An expectation value from energy bounds for a Coulomb-plus-quadratic potential in three dimensions

(a) A particle in three dimensions has H = −∇² + V with V = r²/2 − 1/r (ħ²/2m = 1). E₀ is its lowest energy. Enclose ⟨r⟩₀, the average in the eigenstate of energy E₀.
(b) As in (a), with V = 2r² − 1/r.
(c) As in (a), with V = 9r² − 1/r.

Bounds are rounded outwards (lower ones down, upper ones up). Gaps and percentages come from the rounded numbers as printed.

(a) The ground state has no node, so work among radial states. Here ∇²ψ = ψ″ + 2ψ′/r, with weight r².

If H + λO ≥ e, then E₀ + λ⟨O⟩₀ ≥ e. With an upper bound on E₀, each sign of λ bounds ⟨O⟩₀ from one side. Here O = r. The state ψ = e^(−a²r²/2) has ⟨rⁿ⁺²⟩/⟨rⁿ⟩ = (n + 3)/(2a²) and ⟨r⟩ = 2/(√π·a), and kinetic energy 3a²/2. So ⟨H⟩ = 3a²/2 + 3/(4a²) − 2a/√π, which has a minimum near a = 0.953, and a = 1 gives E₀ ≤ 3/2 + 3/4 − 2/√π = 9/4 − 2/√π < 1.122. That decimal is used below.

For real W(r), integrating ‖ψ′ + Wψ‖² by parts gives H = A†A + U, with A = d/dr + W and U = V + div W − W², where div W = W′ + 2W/r (it is enough to treat ψ that vanish near r = 0). As A†A ≥ 0, H ≥ inf U, and a number lies under U if the difference can be written with no negative term.

With λ = 1/2, V becomes r²/2 + r/2 − 1/r. For W = 27r/40 + 19/40 + 3/(400r),
  div W = 81/40 + 19/(20r) + 3/(400r²) and W² = 729r²/1600 + 513r/800 + 943/4000 + 57/(8000r) + 9/(160000r²)
  U = 71r²/1600 − 113r/800 + 7157/4000 − 457/(8000r) + 1191/(160000r²)
  r²(U − 41/25) = 71r⁴/1600 − 113r³/800 + 597r²/4000 − 457r/8000 + 1191/160000 = (71/1600)(r² − 113r/71 + 2/5)² + (1/3520)(r − 11/10)² + 83r²/78100 ≥ 0
so H + (1/2)O ≥ 41/25 = 1.64. Hence ⟨O⟩₀ ≥ (41/25 − 1.122)/(1/2) = 259/250 = 1.036.

With λ = −1/2, V becomes r²/2 − r/2 − 1/r. For W = 13r/25 + 8/25 + 3/(50r),
  div W = 39/25 + 16/(25r) + 3/(50r²) and W² = 169r²/625 + 208r/625 + 103/625 + 24/(625r) + 9/(2500r²)
  U = 287r²/1250 − 1041r/1250 + 872/625 − 249/(625r) + 141/(2500r²)
  r²(U − 211/500) = 287r⁴/1250 − 1041r³/1250 + 2433r²/2500 − 249r/625 + 141/2500 = (r − 3/2)²[(27/125)(r − 1/3)² + 17r²/1250] + (3/5000)(r − 2)² ≥ 0
so H − (1/2)O ≥ 211/500 = 0.422. Hence ⟨O⟩₀ ≤ (211/500 − 1.122)/(−1/2) = 7/5 = 1.4.

So 1.036 ≤ ⟨r⟩₀ ≤ 1.400, a gap of 68% of the observable's standard deviation (0.535). Numerically (uncertified) ⟨r⟩₀ ≈ 1.1691. On the same scale the lower bound misses it by 25%, and the upper by 43%.

(b) The state ψ = e^(−a²r²/2) has ⟨rⁿ⁺²⟩/⟨rⁿ⟩ = (n + 3)/(2a²) and ⟨r⟩ = 2/(√π·a), and kinetic energy 3a²/2. So ⟨H⟩ = 3a²/2 + 3/a² − 2a/√π, which has a minimum near a = 1.30, and a = 4/3 gives E₀ ≤ 8/3 + 27/16 − 8/(3√π) = 209/48 − 8/(3√π) < 2.850. That decimal is used below.

With λ = 1, V becomes 2r² + r − 1/r. For W = 4r/3 + 1/2,
  div W = 4 + 1/r and W² = 16r²/9 + 4r/3 + 1/4
  U = 2r²/9 − r/3 + 15/4
  U − 29/8 = 2r²/9 − r/3 + 1/8 = (2/9)(r − 3/4)² ≥ 0
so H + O ≥ 29/8 = 3.625. Hence ⟨O⟩₀ ≥ (29/8 − 2.85) = 31/40 = 0.775.

With λ = −2, V becomes 2r² − 2r − 1/r. For W = 19r/16 + 3/(16r),
  div W = 57/16 + 3/(16r²) and W² = 361r²/256 + 57/128 + 9/(256r²)
  U = 151r²/256 − 2r + 399/128 − 1/r + 39/(256r²)
  r²(U − 13/16) = 151r⁴/256 − 2r³ + 295r²/128 − r + 39/256 = (151/256)(r² − 256r/151 + 1/2)² + 753r²/38656 + 5/1024 ≥ 0
so H − 2O ≥ 13/16 > 0.812. Hence ⟨O⟩₀ ≤ (13/16 − 2.85)/(−2) = 163/160 < 1.019.

So 0.775 ≤ ⟨r⟩₀ ≤ 1.019, a gap of 63% of the observable's standard deviation (0.386). Numerically (uncertified) ⟨r⟩₀ ≈ 0.8633. On the same scale the lower bound misses it by 23%, and the upper by 40%.

(c) The state ψ = e^(−a²r²/2) has ⟨rⁿ⁺²⟩/⟨rⁿ⟩ = (n + 3)/(2a²) and ⟨r⟩ = 2/(√π·a), and kinetic energy 3a²/2. So ⟨H⟩ = 3a²/2 + 27/(2a²) − 2a/√π, which has a minimum near a = 1.83, and a = 9/5 gives E₀ ≤ 243/50 + 25/6 − 18/(5√π) < 6.996. That decimal is used below.

With λ = 3, V becomes 9r² + 3r − 1/r. For W = 3r + 1/2,
  div W = 9 + 1/r and W² = 9r² + 3r + 1/4
  U = 35/4
so H + 3O ≥ 35/4 = 8.75. Hence ⟨O⟩₀ ≥ (35/4 − 6.996)/3 = 877/1500 > 0.584.

With λ = −3, V becomes 9r² − 3r − 1/r. For W = 8r/3 + 1/6 + 1/(15r),
  div W = 8 + 1/(3r) + 1/(15r²) and W² = 64r²/9 + 8r/9 + 23/60 + 1/(45r) + 1/(225r²)
  U = 17r²/9 − 35r/9 + 457/60 − 31/(45r) + 14/(225r²)
  r²(U − 247/50) = 17r⁴/9 − 35r³/9 + 803r²/300 − 31r/45 + 14/225 = (r − 1/5)²[(17/9)(r − 141/170)² + 101/21420] + (11/252)(r − 12/25)² ≥ 0
so H − 3O ≥ 247/50 = 4.94. Hence ⟨O⟩₀ ≤ (247/50 − 6.996)/(−3) = 257/375 < 0.686.

So 0.584 ≤ ⟨r⟩₀ ≤ 0.686, a gap of 38% of the observable's standard deviation (0.268). Numerically (uncertified) ⟨r⟩₀ ≈ 0.6115. On the same scale the lower bound misses it by 10%, and the upper by 28%.